H₅⁴⁺ as a bow tie, lowest π state: a lower bound from the local energy, built term by term

An electron moves around these fixed nuclei, with positions (x, y, z) in bohr:
  1: charge 1 at (0, 0, 0)
  2: charge 1 at (1.22, 0.56, 0)
  3: charge 1 at (1.22, −0.56, 0)
  4: charge 1 at (−1.22, 0.56, 0)
  5: charge 1 at (−1.22, −0.56, 0)
E is the lowest level that is odd in z. In atomic units, without the constant repulsion between the nuclei, H = −∇²/2 + V, where V is the sum over the nuclei of −(charge)/(distance from the nucleus). The lowest such state is χ = z times a positive function, as it has no nodes beyond those that its symmetry forces. Since ∇²χ = 0, ∇²(χf) = χΔf, where Δf = ∇²f + 2∇χ·∇f/χ.
A variational calculation with many Gaussians gives E ≈ −1.8376 (computed). The task is to prove a lower bound without a basis set.

Terms that are alike share a coefficient, and are written as sums:
  Σ is over all the nuclei
  Σ_A is over nucleus 1
  Σ_B is over nuclei 2, 3, 4 and 5
  Σ_K is over the pairs (2, 3) and (4, 5), 1.1 apart
  Σ_L is over the pairs (1, 2), (1, 3), (1, 4) and (1, 5), 1.3 apart
  Σ_T is over the triples (1, 2, 3) and (1, 4, 5)
Inside a sum, a, b and d are the electron's distances from the first, second and third nucleus. So |∇a| = 1 and Δa = 4/a, and c = ∇a·∇b is the cosine of the angle between the directions to the two nuclei. Also r² = x² + y² + z².

The local energy of φ = χ exp(−S) is
  W = Hφ/φ = V + ΔS/2 − |∇S|²/2.
For any state ψ of this symmetry, integration by parts gives ⟨ψ|H − W|ψ⟩ = ∫|∇ψ − ψ∇φ/φ|²/2 ≥ 0, so E ≥ inf W (Barta's inequality). Here S must be finite inside the region. It may have cusps, but no kink across a surface, which would add a delta function to W. W is concave in the coefficients of S, so optimizing them is a convex problem with one constraint for each configuration, and only a few constraints are active. Adding a multiple of f to S changes W at the rate Δf/2 − ∇S·∇f. It can raise the best bound by at most its coefficient times the sum of these rates, weighted by the active constraints' Lagrange multipliers. Limits are for ε → 0⁺. Where W diverges, the constraint is that its leading coefficient is not negative, and the rates are those of that coefficient. The rates use the printed coefficients. Multipliers and optimized values are only computed. The multipliers add up to 1, apart from those where W diverges, and negligible ones are left out. “Proved” means that W ≥ the bound was verified for all configurations by interval arithmetic on boxes, with 1/r as a coordinate far away, and with each pole bounded through its coefficient. Proved bounds are rounded down, and the gaps and their percentages come from the bounds and E as printed.

Start with S = α Σ_A(a) + β Σ_B(a), a product of orbitals on all the nuclei. W's poles at the nuclei must not be negative, so α ≥ 1/2 and β ≥ 1/2. But far away all the ∇a are parallel, so |∇S|² tends to at least 25/4, and the best bound is only −25/8. S needs each cusp only near its own nucleus.

Each new term comes from a scan of simple ones, with additive constants sized from the variational calculation. Every candidate in turn is added, with all the coefficients roughly optimized, and one is picked by how close its bound comes to the computed E, with a penalty for a long formula. The other candidates shown are sampled afterwards, favouring those that gain, but leaving out any that beat it or nearly tie. Pairs of the candidates shown are tried too, though some may be skipped. A pair is kept only if it looks clearly better than those tried that include the term picked and have no tiny coefficient. The search also tries dropping a term that it added earlier, or changing any additive constant in it. These tries are reported only when they are adopted.

Round 1. About 140 candidates are tried for a term γf, including these:
  f = Σ_L(ab/(a + b)), Δf = Σ_L(4a/(b(a + b)) + 4b/(a(a + b)) + 2c/(a + b) − 2a(3 + c)/(a + b)² − 2b(3 + c)/(a + b)² + 4ab(1 + c)/(a + b)³).
  f = ln(2 Σ_A(exp(−0.6a)) + Σ_B(exp(−0.6a))).
  f = Σ_K(1/(2 + ab)), Δf = Σ_K(−4a/(b(2 + ab)²) − 4b/(a(2 + ab)²) − 2c/(2 + ab)² + 2a²/(2 + ab)³ + 2b²/(2 + ab)³ + 4abc/(2 + ab)³).
  f = ln(0.5 Σ_A(exp(−0.6a)) + Σ_B(exp(−0.6a))).
  f = Σ_K(1/(5 + ab)), Δf = Σ_K(−4a/(b(5 + ab)²) − 4b/(a(5 + ab)²) − 2c/(5 + ab)² + 2a²/(5 + ab)³ + 2b²/(5 + ab)³ + 4abc/(5 + ab)³).
  f = Σ_L(ab/(0.5 + a + b)), Δf = Σ_L(4a/(b(0.5 + a + b)) + 4b/(a(0.5 + a + b)) + 2c/(0.5 + a + b) − 2a(3 + c)/(0.5 + a + b)² − 2b(3 + c)/(0.5 + a + b)² + 4ab(1 + c)/(0.5 + a + b)³).
With all the coefficients optimized again:
  f | best γ | bound
  Σ_L(ab/(a + b)) | 0.78 | −1.968
  ln(2 Σ_A(exp(−0.6a)) + Σ_B(exp(−0.6a))) | −1.9 | −1.864
  Σ_K(1/(2 + ab)) | −3.4 | −2.099
  ln(0.5 Σ_A(exp(−0.6a)) + Σ_B(exp(−0.6a))) | −1.6 | −1.881
  Σ_K(1/(5 + ab)) | −6.9 | −2.319
  Σ_L(ab/(0.5 + a + b)) | 0.87 | −1.963
Keep ln(2 Σ_A(exp(−0.6a)) + Σ_B(exp(−0.6a))), so that S = α Σ_A(a) + β Σ_B(a) + γ ln(2 Σ_A(exp(−0.6a)) + Σ_B(exp(−0.6a))).
With γ = −1.9, β = 0.17 and α = −0.1, E ≥ −1.865 is proved, which leaves a gap of 0.027 to the computed E.
At the optimum, the active constraints are:
  (1) (1.38, 0, 1.24), 1.4 from nuclei 2 and 3: multiplier 0.59
  (2) (0, 0, 1.26), 1.3 from nucleus 1: multiplier 0.41
  (3) (ε, 0, 0), on nucleus 1: εW → 2α − 0.634γ − 1 (to three digits), multiplier 0.037

Round 2. About 120 candidates are tried for a term δf, including these:
  f = Σ_B(a²/(2 + a)), Δf = Σ_B(10/(2 + a) − 8a/(2 + a)² + 2a²/(2 + a)³).
  f = Σ_T(abd/(a + b + d)³).
  f = z²/√(0.5 + r²), Δf = −9z²/((0.5 + r²)√(0.5 + r²)) + 3r²z²/((0.5 + r²)²√(0.5 + r²)) + 6/√(0.5 + r²).
  f = ln(Σ(1/(3 + a))), for which, with m for the sum, ∇m = Σ((−1/(3 + a)²)∇a), Δm = Σ(2/(3 + a)³ − 4/(a(3 + a)²)) and Δf = Δm/m − |∇m|²/m².
  f = y²/√(0.5 + r²), Δf = −9y²/((0.5 + r²)√(0.5 + r²)) + 3r²y²/((0.5 + r²)²√(0.5 + r²)) + 2/√(0.5 + r²).
  f = Σ_B(ln(2 + a)), Δf = Σ_B(4/(a(2 + a)) − 1/(2 + a)²).
  f = Σ_L((a − b)³), Δf = Σ_L(−12a²/b + 48a + 12b²/a − 48b − 12ac + 12bc).
With all the coefficients optimized again:
  f | rates at (1), (2), (3) | weighted sum | best δ | bound
  Σ_B(a²/(2 + a)) | −0.31, 0.87, 0 | 0.17 | 0.12 | −1.8457
  Σ_T(abd/(a + b + d)³) | −0.0047, −0.0085, 0.37 | 0.0074 | no gain (meaning under about 1% of what is left to gain)
  z²/√(0.5 + r²) | −0.12, −1.1, 0 | −0.52 | −0.011 | −1.8592
  ln(Σ(1/(3 + a))) | 0.046, −0.015, −0.18 | 0.014 | 1.0 | −1.8520
  y²/√(0.5 + r²) | 0.50, 0.69, 0 | 0.58 | 0.0090 | −1.8588
  Σ_B(ln(2 + a)) | −0.20, 0.073, 0 | −0.088 | −0.20 | −1.8496
  Σ_L((a − b)³) | 1.7, −4.0, 43 | 0.95 | no gain
Keep Σ_B(a²/(2 + a)), so that S = α Σ_A(a) + β Σ_B(a) + γ ln(2 Σ_A(exp(−0.6a)) + Σ_B(exp(−0.6a))) + δ Σ_B(a²/(2 + a)).
With δ = 0.12, γ = −2.1, β = 0.06 and α = −0.135, E ≥ −1.8461 is proved, which leaves a gap of 0.0085.
At the optimum, the active constraints are:
  (1) (1.6, 0, 1.6), 1.7 from nuclei 2 and 3: multiplier 0.65
  (2) (0.7, 0, 0.7), 0.99 from nucleus 1: multiplier 0.35

Round 3. About 90 candidates are tried for a term ηf, including these:
  f = Σ_K(ln(2 + (a − b)²)), Δf = Σ_K(8(a − b)/(a(2 + (a − b)²)) − 8(a − b)/(b(2 + (a − b)²)) + 4(1 − c)/(2 + (a − b)²) + 8(a − b)²(c − 1)/(2 + (a − b)²)²).
  f = ln(Σ(1/(1 + a²))), for which, with m for the sum, ∇m = Σ((−2a/(1 + a²)²)∇a), Δm = Σ(8a²/(1 + a²)³ − 10/(1 + a²)²) and Δf = Δm/m − |∇m|²/m².
  f = Σ_K(1/(a² + b²)), Δf = Σ_K(−20/(a² + b²)² + 8a²/(a² + b²)³ + 8b²/(a² + b²)³ + 16abc/(a² + b²)³).
  f = x²y²/(0.5 + r²)², Δf = 2x²/(0.5 + r²)² + 2y²/(0.5 + r²)² − 52x²y²/(0.5 + r²)³ + 24r²x²y²/(0.5 + r²)⁴.
  f = Σ_K((a − b)²), Δf = Σ_K(20 − 8a/b − 8b/a − 4c).
One more from the sample is left out, because its weighted sum of rates is unreliable.
With all the coefficients optimized again:
  f | rates at (1), (2) | weighted sum | best η | bound
  Σ_K(ln(2 + (a − b)²)) | 0.27, 0.72 | 0.43 | 0.014 | −1.8409
  ln(Σ(1/(1 + a²))) | 0.48, −0.81 | 0.029 | 0.047 | −1.8452
  Σ_K(1/(a² + b²)) | 0.22, −0.50 | −0.032 | no gain
  x²y²/(0.5 + r²)² | 0.081, 0.22 | 0.13 | 0.020 | −1.8438
  Σ_K((a − b)²) | 0.53, 1.4 | 0.83 | 0.0068 | −1.8415
Keep Σ_K(ln(2 + (a − b)²)), so that S = α Σ_A(a) + β Σ_B(a) + γ ln(2 Σ_A(exp(−0.6a)) + Σ_B(exp(−0.6a))) + δ Σ_B(a²/(2 + a)) + η Σ_K(ln(2 + (a − b)²)).
With η = 0.014, δ = 0.117, γ = −2.12, β = 0.0612 and α = −0.145, E ≥ −1.841 is proved, which leaves a gap of 0.0034.
At the optimum, the active constraints are:
  (1) (1.2, 0.8, 1.5), 1.5 from nucleus 2: multiplier 0.69
  (2) (0.49, 0.34, 0.7), 0.92 from nucleus 1: multiplier 0.31
  (3) (1.22 + ε, 0.56, 0), on nucleus 2: εW → 2β − 0.423γ − 1.38η − 1 (to three digits), multiplier 0.044

Round 4. About 90 candidates are tried for a term ζf, including these:
  f = 1/Σ(a), for which, with m for the sum, ∇m = Σ((1)∇a), Δm = Σ(4/a) and Δf = 2|∇m|²/m³ − Δm/m².
  f = Σ_K(1/(a² + b²)).
  f = Σ_L(a/(a + b)), Δf = Σ_L(4/(a(a + b)) − 2(3 + c)/(a + b)² − 4a/(b(a + b)²) + 4a(1 + c)/(a + b)³).
  f = Σ_L(ln(5 + (a − b)²)), Δf = Σ_L(8(a − b)/(a(5 + (a − b)²)) − 8(a − b)/(b(5 + (a − b)²)) + 4(1 − c)/(5 + (a − b)²) + 8(a − b)²(c − 1)/(5 + (a − b)²)²).
  f = Σ_L((a − b)²/(a + b)²), Δf = Σ_L(8(a − b)/(a(a + b)²) − 8(a − b)/(b(a + b)²) + 4(1 − c)/(a + b)² − 8(a − b)²/(a(a + b)³) − 8(a − b)²/(b(a + b)³) + 12(1 + c)(a − b)²/(a + b)⁴).
  f = Σ_L((a − b)⁴), Δf = Σ_L(16(a − b)³/a − 16(a − b)³/b + 24(1 − c)(a − b)²).
  f = z²/(0.5 + r²)², Δf = 6/(0.5 + r²)² − 36z²/(0.5 + r²)³ + 24r²z²/(0.5 + r²)⁴.
The rates are left out, because not all their weighted sums are reliable.
With all the coefficients optimized again:
  f | best ζ | bound
  1/Σ(a) | no gain
  Σ_K(1/(a² + b²)) | 0.0028 | −1.8407
  Σ_L(a/(a + b)) | −0.0089 | −1.8407
  Σ_L(ln(5 + (a − b)²)) | 0.029 | −1.8402
  Σ_L((a − b)²/(a + b)²) | no gain
  Σ_L((a − b)⁴) | −0.00016 | −1.8409
  z²/(0.5 + r²)² | no gain
Keep Σ_L(ln(5 + (a − b)²)), so that S = α Σ_A(a) + β Σ_B(a) + γ ln(2 Σ_A(exp(−0.6a)) + Σ_B(exp(−0.6a))) + δ Σ_B(a²/(2 + a)) + η Σ_K(ln(2 + (a − b)²)) + ζ Σ_L(ln(5 + (a − b)²)).
With ζ = 0.03, η = 0.014, δ = 0.127, γ = −2.35, β = 0.0247 and α = −0.17, E ≥ −1.8403 is proved, which leaves a gap of 0.0027.

So far, S = −0.17 Σ_A(a) + 0.0247 Σ_B(a) − 2.35 ln(2 Σ_A(exp(−0.6a)) + Σ_B(exp(−0.6a))) + 0.127 Σ_B(a²/(2 + a)) + 0.014 Σ_K(ln(2 + (a − b)²)) + 0.03 Σ_L(ln(5 + (a − b)²))
gives E ≥ −1.8403. The gap is 0.15% of the binding energy, −E.

The search went further. Those steps are left out, as each gained little or was not proved, but they did lead to a better bound. The best one proved is E ≥ −1.8397, which leaves a gap of 0.0021, and comes from
  S = −0.1932 Σ_A(a) + 0.0228 Σ_B(a) − 2.34 ln(2 Σ_A(exp(−0.6a)) + Σ_B(exp(−0.6a))) + 0.1356 Σ_B(a²/(2 + a)) + 0.0087 Σ_K(ln(2 + (a − b)²)) + 0.03 Σ_L(ln(5 + (a − b)²)) + 0.008y²/(2 + r²) + 0.013 ln(0.5 + r²).